Which of P, Q, G, T1 and T2 are needed: 10 electrons in 7 orbitals of NO⁻ at 1.29 Å

NO⁻, with its nuclei 1.29 Å apart along z. We keep 10 electrons in 7 delocalized ROHF/cc-pVDZ orbitals of the triplet, named by their main parts, and freeze the other 6. Filled in the mean field: 1 = s(O) + σ(N–O), 2 = s(O) − σ(N–O), 3 = πx(N–O), 4 = πy(N–O). Half filled: 5 = πx*(N–O), 6 = πy*(N–O). Empty: 7 = σ*(N–O).

H = Σ h_pq E_pq + ½ Σ (pq|rs)(E_pq E_rs − δ_qr E_ps), where E_pq = a_p†a_q + b_p†b_q, and a and b annihilate up and down electrons. Our bounds are for this finite model, defined by these rounded integrals, with h_pq = h_qp, (pq|rs) = (qp|rs) = (rs|pq) and all others zero. Repulsion integrals under 10 were replaced by their mean field. All energies are in millihartree.
h11 = −6334, h22 = −5481, h33 = −5152, h44 = −5152, h55 = −4132, h66 = −4132, h77 = −4782, h12 = 145, h17 = 572, h27 = −226, h35 = 510, h46 = 510
(11|11) = 772, (11|22) = 672, (11|33) = 654, (11|44) = 654, (11|55) = 494, (11|66) = 494, (11|77) = 698, (22|22) = 711, (22|33) = 596, (22|44) = 596, (22|55) = 464, (22|66) = 464, (22|77) = 623, (33|33) = 623, (33|44) = 570, (33|55) = 476, (33|66) = 447, (33|77) = 586, (44|44) = 623, (44|55) = 447, (44|66) = 476, (44|77) = 586, (55|55) = 577, (55|66) = 527, (55|77) = 564, (66|66) = 577, (66|77) = 564, (77|77) = 747
(12|12) = 144, (13|13) = 110, (14|14) = 110, (15|15) = 28, (16|16) = 28, (17|17) = 123, (23|23) = 40, (24|24) = 40, (25|25) = 28, (26|26) = 28, (27|27) = 128, (34|34) = 26, (35|35) = 126, (36|36) = 11, (37|37) = 29, (45|45) = 11, (46|46) = 126, (47|47) = 29, (56|56) = 25, (57|57) = 33, (67|67) = 33
(11|12) = −45, (11|17) = −123, (11|27) = 47, (11|35) = −103, (11|46) = −103, (22|12) = 44, (22|17) = −45, (22|27) = 77, (22|35) = −101, (22|46) = −101, (33|12) = 10, (33|17) = −91, (33|27) = 46, (33|35) = −103, (33|46) = −86, (44|12) = 10, (44|17) = −91, (44|27) = 46, (44|35) = −86, (44|46) = −103, (55|12) = −68, (55|17) = 22, (55|27) = −74, (55|35) = 66, (55|46) = 52, (66|12) = −68, (66|17) = 22, (66|27) = −74, (66|35) = 52, (66|46) = 66, (77|12) = −102, (77|17) = −49, (77|27) = −36, (77|35) = −11, (77|46) = −11
(12|27) = 92, (12|35) = −78, (12|46) = −78, (13|15) = −38, (13|23) = 23, (13|25) = −40, (13|37) = −27, (13|57) = 34, (14|16) = −38, (14|24) = 23, (14|26) = −40, (14|47) = −27, (14|67) = 34, (15|23) = −25, (15|37) = 21, (16|24) = −25, (16|47) = 21, (17|27) = −77, (17|35) = 78, (17|46) = 78, (23|25) = −14, (23|57) = −12, (24|26) = −14, (24|67) = −12, (25|57) = −18, (26|67) = −18, (27|35) = −95, (27|46) = −95, (34|56) = 14, (35|46) = 103, (36|45) = 11

We want the energy E of the lowest triplet to within 0.7. In which order should the standard conditions be added, and which make others redundant? The variational 2-RDM (two-electron reduced density matrix) lower bound, or bootstrap, is a semidefinite program. Its unknowns are the one- and two-body moments (expectation values), and it minimizes ⟨H⟩ under conditions that the true state meets. The moments that it finds, the minimizer, need not be those of any state. They can be taken real, and averaged over spin rotations and the changes of orbitals' signs that leave H unchanged. For an open shell, averaging over rotations makes the program smaller but the bound weaker. They obey the sum rules ⟨N⟩ = 10, ⟨E_pq N⟩ = 10⟨E_pq⟩ and ⟨S²⟩ = 2. The usual conditions are ⟨O†O⟩ ≥ 0 for every O that removes two electrons (the P condition), adds two (Q) or moves one (G), and each splits into a singlet and a triplet block by the spin of O. We start with Q alone. We leave aside doublet T2, which is by far the largest block. At each step we try several further conditions, and keep the cheapest that meets the target, or else the cheapest that gains at least nine tenths as much as the best.

For orbital 1, say, α1 = a1†a1, β1 = b1†b1, α1′ = 1 − α1, n1 = E11, m1 = 2 − n1, q1 = n1 − 1, S1 is its spin, and z1, s1 and d1 project on zero, single and double occupation. A configuration lists the number of electrons in each orbital. The upper bound comes from a trial state, here the lowest triplet eigenvector, at −28165.413. Its main configurations, with their weights rounded down, are 2222110 95.3%, 2211220 1.0%, 2112211 0.66%, 2121121 0.66%, 2212210 0.48%, 2221120 0.48%. Numbers are computed in floating point unless they are called proved. Proved bounds are rounded outwards. Unproved energies and gains can be off by 1 in their last digit, as we round them so that they add up. Working uses the printed numbers, an expectation value given without working uses the unrounded moments, and a 0 may be a small number rounded.

Step 1. Q alone gives −28605.006, which leaves a gap of 439.593. We show a few of the moments, rounded, in units of 10⁻³. We mostly pick ones that differ a lot from the trial state's, or that a test below depends on.
moment | meaning | trial state | minimizer
n7 | electrons in σ*(N–O) | 34 | −514
m2n7 | holes in orbital 2 times electrons in σ*(N–O) | 32 | 204
S5·S6 | spin correlation of πx*(N–O) and πy*(N–O) | 240 | 0
S5·S7 | spin correlation of πx*(N–O) and σ*(N–O) | −1 | 476
S6·S7 | spin correlation of πy*(N–O) and σ*(N–O) | −1 | 476
E72² | a pair from orbital 2 to σ*(N–O) | −110 | −708
E52E73 | electrons from orbital 2 to πx*(N–O) and from πx(N–O) to σ*(N–O) | −50 | −356
Against the trial state, the minimizer changes the terms of H that move no electrons by −126.75. Among the others, it saves most on moving a pair from orbital 2 to σ*(N–O) (−76.55), then two electrons from orbital 2 and πx(N–O) to πx*(N–O) and σ*(N–O) (−46.33), then two electrons from orbital 2 and πy(N–O) to πy*(N–O) and σ*(N–O) (−46.33).

To find the numbered tests, we scan thousands of simple inequalities at the minimizer, and pick a few that it breaks, favouring short ones with a large estimated gain.

(1) An odd number of electrons in πx*(N–O), πy*(N–O) and σ*(N–O) leaves a net spin. With Y = q5 + q6 − n7 − 1 and T = S5 + S6 − S7, Y + 2Tz is odd, so its square is at least 1, and averaging over rotations gives 3Y² + 4T² ≥ 3.
⟨Y²⟩ = ⟨3 − 2 q5 − 2 q6 + 3 n7 − s5 − s6 + 2 d7 + 2 q5q6 − 2 q5n7 − 2 q6n7⟩ = 3000 − 2(357) − 2(357) + 3(−514) − 627 − 627 + 2(343) + 2(−285) − 2(105) − 2(105) = −1528
⟨T²⟩ = ⟨¾ s5 + ¾ s6 + ¾ s7 + 2 S5·S6 − 2 S5·S7 − 2 S6·S7⟩ = ¾(627) + ¾(627) + ¾(−1200) + 2(0) − 2(476) − 2(476) = −1863.5
⟨3Y² + 4T² − 3⟩ = 3(−1528) + 4(−1863.5) − 3000 = −15038, which is impossible. The trial state gives 7994.

(2) This tests a diagonal element of P on orbital 2 and σ*(N–O), with u = a2b7.
⟨u†u⟩ = ⟨α2β7⟩ = ⟨½ n7 − ¼ m2n7 − ⅓ S2·S7⟩ = ½(−514) − ¼(204) − ⅓(0) = −308, which is impossible. The trial state gives 12.

Erdahl's T1 condition is ⟨O†O + OO†⟩ ≥ 0 for any sum O of products of three annihilators. The three-body terms cancel. T2 is like T1, but for products of a creator followed by two annihilators. Doublet or quartet limits O to that spin.
A condition's cost is its number of Lagrange multipliers: one for an equation or inequality, and r(r + 1)/2 for each spin block with r rows, which makes 3724 for P, Q and G. Its least eigenvalue is that of its matrix at the current minimizer, in the moments' units, with a row for each distinct product of operators. Its gain is the rise in the bound when we add it and solve again.
condition | cost | least eigenvalue | gain
singlet P | 406 | −579 | 251.847
triplet P | 231 | −325 | 198.507
singlet G | 1225 | −650 | 431.346
triplet G | 1225 | −803 | 218.484
doublet T1 | 6328 | −645 | 331.931
quartet T1 | 630 | −328 | 199.665
quartet T2 | 10878 | −807 | 272.639
We keep singlet G, and the gap falls to 8.247.

Step 2. The unit is now 10⁻⁴.
moment | meaning | trial state | minimizer
d7 | σ*(N–O) doubly occupied | 70 | −7
S5·S7 | spin correlation of πx*(N–O) and σ*(N–O) | −6 | −34
E72² | a pair from orbital 2 to σ*(N–O) | −1103 | −1411
E75² | a pair from πx*(N–O) to σ*(N–O) | −6 | −673
E76² | a pair from πy*(N–O) to σ*(N–O) | −6 | −673

(3) An orbital that is empty or doubly occupied acts as a spin ½ (Anderson's pseudospin), which adding a pair flips. W = ¼[(n6 − 1)(n7 − 1) − (E67² + E76²)] is a product of the pseudospins of πy*(N–O) and σ*(N–O). It is ¼ or −¾ if neither is singly occupied, and otherwise 0. So W ≤ ¼(1 − s6).
⟨¼(1 − s6) − W⟩ = ⟨¼ + ¼ q6 − ¼ s6 − ¼ q6n7 + ½ E76²⟩ = 2500 + ¼(266) − ¼(9704) − ¼(162) + ½(−673) = −236.5, which is impossible. The trial state gives 96.

(4) This tests the amplitude for moving a pair from πx*(N–O) to σ*(N–O) with the P operators u = a7b7, v = a5b5 and w = a6b6.
⟨u†u⟩ = ⟨α7β7⟩ = ⟨d7⟩ = −7, which is already impossible
⟨v†v⟩ = ⟨α5β5⟩ = ⟨½ + ½ q5 − ½ s5⟩ = 5000 + ½(266) − ½(9704) = 281
⟨w†w⟩ = ⟨α6β6⟩ = ⟨½ + ½ q6 − ½ s6⟩ = 5000 + ½(266) − ½(9704) = 281
⟨u†v⟩ = ⟨a7†b7†b5a5⟩ = ⟨½ E75²⟩ = ½(−673) = −336.5
⟨u†w⟩ = ⟨a7†b7†b6a6⟩ = ⟨½ E76²⟩ = ½(−673) = −336.5
⟨v†w⟩ = ⟨a6†b6†b5a5⟩ = ⟨½ E65²⟩ = ½(20) = 10
For O = 2u + v + w, ⟨O†O⟩ = 4(−7) + 281 + 281 + 4(−336.5) + 4(−336.5) + 2(10) = −2138, which is impossible. The trial state gives 748.

condition | cost | least eigenvalue | gain
singlet P | 406 | −438 | 2.680
triplet P | 231 | 48 | 0.000
triplet G | 1225 | −53 | 1.897
doublet T1 | 6328 | −448 | 3.377
quartet T1 | 630 | 26 | 0.000
quartet T2 | 10878 | −62 | 2.800
The last addition has cut the gain of triplet P from 198.507 to 0.000. We keep doublet T1, and the gap falls to 4.870.

Step 3. The unit is now 10⁻⁵.
moment | meaning | trial state | minimizer
z1 | orbital 1 empty | 128 | 218
m2n7 | holes in orbital 2 times electrons in σ*(N–O) | 3246 | 3511
S2·S5 | spin correlation of orbital 2 and πx*(N–O) | −25 | 161
S2·S6 | spin correlation of orbital 2 and πy*(N–O) | −25 | 161
E53E64 | electrons from πx(N–O) to πx*(N–O) and from πy(N–O) to πy*(N–O) | −10113 | −11760

(5) X = β1′ + α7 − α1′ − α2′ takes integer values, so X(X − 1) ≥ 0.
⟨½X(X − 1)⟩ = ⟨α1′ + α2′ − α1′β1′ + α1′α2′ − β1′α2′ − α1′α7 + β1′α7 − α2′α7⟩ = 453 + 1201 − 218 + 1 − 109 − 451 + 266 − 1196 = −53, which is impossible. The trial state gives 87.

(6) This tests the amplitude for moving an electron from orbital 1 to orbital 2 with the T2 operators u = b1†a1a7, v = b1†a2a7 and w = b3†a3a7, writing (u,v) for ⟨u†v + vu†⟩.
(u,u) = ⟨α1β1′α7 + α1′β1α7′⟩ = ⟨½ m1 − z1 + ⅔ S1·S7⟩ = ½(907) − 218 + ⅔(−277) ≈ 51
(v,v) = ⟨β1′α2α7 + β1α2′α7′⟩ = ⟨½ m2 − ¼ m1m2 + ¼ m1n7 − ¼ m2n7 + ⅓ S1·S2 + ⅓ S1·S7 + ⅓ S2·S7⟩ = ½(2402) − ¼(221) + ¼(1434) − ¼(3511) + ⅓(−162) + ⅓(−277) + ⅓(−954) ≈ 162
(w,w) = ⟨α3β3′α7 + α3′β3α7′⟩ = ⟨½ m3 − z3 + ⅔ S3·S7⟩ = ½(3068) − 103 + ⅔(254) ≈ 1600
(u,v) = ⟨−a2†a1 + a2†a1β1′ + a2†a1α7⟩ = ⟨−½ E21 + ½ E21m1 + ⅙ E21n7 − ⅙ E71E27⟩ = −½(1325) + ½(304) + ⅙(2000) − ⅙(−1995) ≈ 155
(u,w) = ⟨−a1†b3†b1a3⟩ = ⟨⅔ S1·S3⟩ = ⅔(−173) ≈ −115
(v,w) = ⟨−a2†b3†b1a3⟩ = ⟨⅙ E21m3 − ⅓ E23E31⟩ = ⅙(390) − ⅓(−144) = 113
For O = 7u − 5v + w, (O,O) = 49(51) + 25(162) + 1600 − 70(155) + 14(−115) − 10(113) = −5441, which is impossible. The trial state gives 3894.

condition | cost | least eigenvalue | gain
singlet P | 406 | 52 | 0.000
triplet P | 231 | 310 | 0.000
triplet G | 1225 | −216 | 0.789
quartet T1 | 630 | 89 | 0.000
quartet T2 | 10878 | −310 | 1.402
We keep quartet T2, and the gap falls to 3.468.

In one more step we solve with 4 conditions, but the one that we would keep narrows the gap by only 1%. We stop without it.

The bound falls short of the target.

T2′ extends T2 by letting each of its two squares add its own single annihilators, on any of the same orbitals, to O.
We are left with singlet Q, triplet Q, singlet G, doublet T1 and quartet T2, which cost 19068 and leave 3.468. For comparison, P, Q and G leave 4.881, and all nine blocks leave 3.423. Adding all of T2′ to those, at a cost of 74781, would leave 0.491.

For the member of the multiplet with Sz = S, which S₊ annihilates, instead of the average over rotations, P, Q and G alone would cost 10675 and leave an energy gap of 1.496.

For the conditions that we kept, the Lagrange multipliers write H as a constant plus terms with nonnegative expectation values (a sum-of-squares certificate, too long to print). Rounding them and the trial state, checking in exact arithmetic and rounding the result outwards proves −28168.882 ≤ E ≤ −28165.413.
Evaluating the certificate in the trial state shows where the remaining gap is, rounded so as to add up: 0.624 in singlet Q, 0.430 in triplet Q, 1.492 in singlet G, 0.212 in doublet T1 and 0.710 in quartet T2.